Bounds on Be₂H⁷⁺ (line with spacings R and 3R/2, R = 0.8 bohr) carried over from other molecules

Two electrons move in the continuum around fixed nuclei: Be(1), H and Be(2) lie on a line in that order, with spacings R and 3R/2, where R = 0.8. In atomic units Ĥ = h₁ + h₂ + 1/r₁₂, with h = −∇²/2 − 4/r_Be(1) − 1/r_H − 4/r_Be(2). Energies omit the nuclear repulsion, 4/0.8 + 4/1.2 + 16/2 ≈ 16.333. The point group is C∞v, of whose rotations about the z axis only multiples of 45° are used to sort the states. How well do certified results for other charges and sizes bound the energy E of its lowest singlet and triplet, with no new integral?

Bounds are rounded outwards (lower ones down, upper ones up), with L/κ and its weighted sum rounded down and the cost of missing charge up. Percentages come from the printed numbers.

Let another molecule have the certified lower bound L, and fit on some of these centres when enlarged κ times. Scaling gives κT − ΣZ/r + 1/r₁₂ ≥ L/κ with its charges Z, where T is the kinetic energy. From a library of solved molecules of comparable charge and size, a linear program picks some, with weights w that use no more repulsion than Ĥ has (Σw ≤ 1), and leave a share t = 1 − Σwκ ≥ 0 of T. If charges totalling z are missing once w is rounded down, they and tT are bounded like a hydrogenic atom, which costs z²/t for singlets and 5z²/(8t) for triplets. Then E is at least Σ wL/κ less that cost. Each row names a molecule, its charges and the centres that it is put on, and κ is the first two centres' distance here over that in the molecule (rounded up if irrational).

singlets of diatomics | L | κ | Z at Be(1) | Z at H | Z at Be(2) | L/κ | w
Li₂⁴⁺ (3, 3) on Be(1), H | −13.512 | 0.8/1.25 = 0.64 | 3 | 3 | 0 | −21.113 | 0.166
Li₂⁴⁺ (3, 3) on H, Be(2) | −11.539 | 1.2/2 = 0.6 | 0 | 3 | 3 | −19.232 | 0.037
Li₂⁴⁺ (3, 3) on Be(1), Be(2) | −10.670 | 2/3 = 2/3 | 3 | 0 | 3 | −16.005 | 0.27
B₂⁸⁺ (5, 5) on H, Be(2) | −34.558 | 1.2/1 = 1.2 | 0 | 5 | 5 | −28.799 | 0.077
C₂¹⁰⁺ (6, 6) on Be(1), Be(2) | −43.354 | 2/1.5 = 4/3 | 6 | 0 | 6 | −32.516 | 0.448
weighted sum |  | 74863/75000 | 3.996 | 0.994 | 3.994 | −25.3224 | 0.998

With z = 0.004 + 0.006 + 0.006 and t = 137/75000, E ≥ −25.3224 − 0.1402 = −25.4626.

singlets of up to three centres | L | κ | Z at Be(1) | Z at H | Z at Be(2) | L/κ | w
Li₂H⁵⁺ (3, 1, 3) on Be(1), H, Be(2) | −12.742 | 0.8/1 = 0.8 | 3 | 1 | 3 | −15.928 | 1/3
Li₂He⁶⁺ (3, 2, 3) on Be(1), H, Be(2) | −14.731 | 0.8/1 = 0.8 | 3 | 2 | 3 | −18.414 | 1/3
C₂¹⁰⁺ (6, 6) on Be(1), Be(2) | −44.857 | 2/1.25 = 1.6 | 6 | 0 | 6 | −28.036 | 1/12
C₂¹⁰⁺ (6, 6) on Be(1), Be(2) | −43.354 | 2/1.5 = 4/3 | 6 | 0 | 6 | −32.516 | 0.25
weighted sum |  | 1 | 4 | 1 | 4 | −21.9127 | 1

No charge is missing, so E ≥ −21.9127. From above, the library's best singlet trial function for this shape, that of Li₂H⁵⁺ (3, 1, 3) on Be(1), H, Be(2), with κ = 0.8, has T ≤ 8.779, 1/r₁₂ ≤ 0.437 and Σ1/r ≥ 3.362 at Be(1), 1.798 at H and 3.356 at Be(2), so E ≤ 8.779/0.8² + (0.437 − 4·3.362 − 1.798 − 4·3.356)/0.8 ≤ −21.574.

triplets of diatomics | L | κ | Z at Be(1) | Z at H | Z at Be(2) | L/κ | w
Li₂⁴⁺ (3, 3) on Be(1), H | −12.860 | 0.8/1.25 = 0.64 | 3 | 3 | 0 | −20.094 | 0.166
Li₂⁴⁺ (3, 3) on H, Be(2) | −11.508 | 1.2/2 = 0.6 | 0 | 3 | 3 | −19.180 | 0.037
Li₂⁴⁺ (3, 3) on Be(1), Be(2) | −10.670 | 2/3 = 2/3 | 3 | 0 | 3 | −16.005 | 0.27
B₂⁸⁺ (5, 5) on H, Be(2) | −34.001 | 1.2/1 = 1.2 | 0 | 5 | 5 | −28.335 | 0.077
C₂¹⁰⁺ (6, 6) on Be(1), Be(2) | −43.352 | 2/1.5 = 4/3 | 6 | 0 | 6 | −32.514 | 0.448
weighted sum |  | 74863/75000 | 3.996 | 0.994 | 3.994 | −25.1147 | 0.998

With z = 0.004 + 0.006 + 0.006 and t = 137/75000, E ≥ −25.1147 − 0.0876 = −25.2023.

triplets of up to three centres | L | κ | Z at Be(1) | Z at H | Z at Be(2) | L/κ | w
Li₂H⁵⁺ (3, 1, 3) on Be(1), H, Be(2) | −12.732 | 0.8/1 = 0.8 | 3 | 1 | 3 | −15.915 | 1/3
Li₂He⁶⁺ (3, 2, 3) on Be(1), H, Be(2) | −14.622 | 0.8/1 = 0.8 | 3 | 2 | 3 | −18.278 | 1/3
C₂¹⁰⁺ (6, 6) on Be(1), Be(2) | −44.837 | 2/1.25 = 1.6 | 6 | 0 | 6 | −28.024 | 1/12
C₂¹⁰⁺ (6, 6) on Be(1), Be(2) | −43.352 | 2/1.5 = 4/3 | 6 | 0 | 6 | −32.514 | 0.25
weighted sum |  | 1 | 4 | 1 | 4 | −21.8615 | 1

No charge is missing, so E ≥ −21.8615. From above, the library's best triplet trial function for this shape, that of Li₂H⁵⁺ (3, 1, 3) on Be(1), H, Be(2), with κ = 0.8, has T ≤ 8.888, 1/r₁₂ ≤ 0.425 and Σ1/r ≥ 3.365 at Be(1), 1.781 at H and 3.388 at Be(2), so E ≤ 8.888/0.8² + (0.425 − 4·3.365 − 1.781 − 4·3.388)/0.8 ≤ −21.572.

Solving this system directly shows the losses. In brackets is each bound's distance from the direct upper bound, relative to the ionization energy (the ion's ground energy, from a separate trial function, less this level's upper bound: −11.314 + 21.656 = 10.342 for ¹Σ⁺, −11.314 + 21.649 = 10.335 for ³Σ⁺):

spin | direct enclosure | direct, without electron repulsion | carried lower bounds | carried upper bound
singlet | [−21.656663, −21.656538] | −22.634 (9.5%) | −25.4626 (37%), −21.9127 (2.5%) | −21.574 (0.80%)
triplet | [−21.6492289, −21.6492079] | −22.177 (5.1%) | −25.2023 (34%), −21.8615 (2.1%) | −21.572 (0.75%)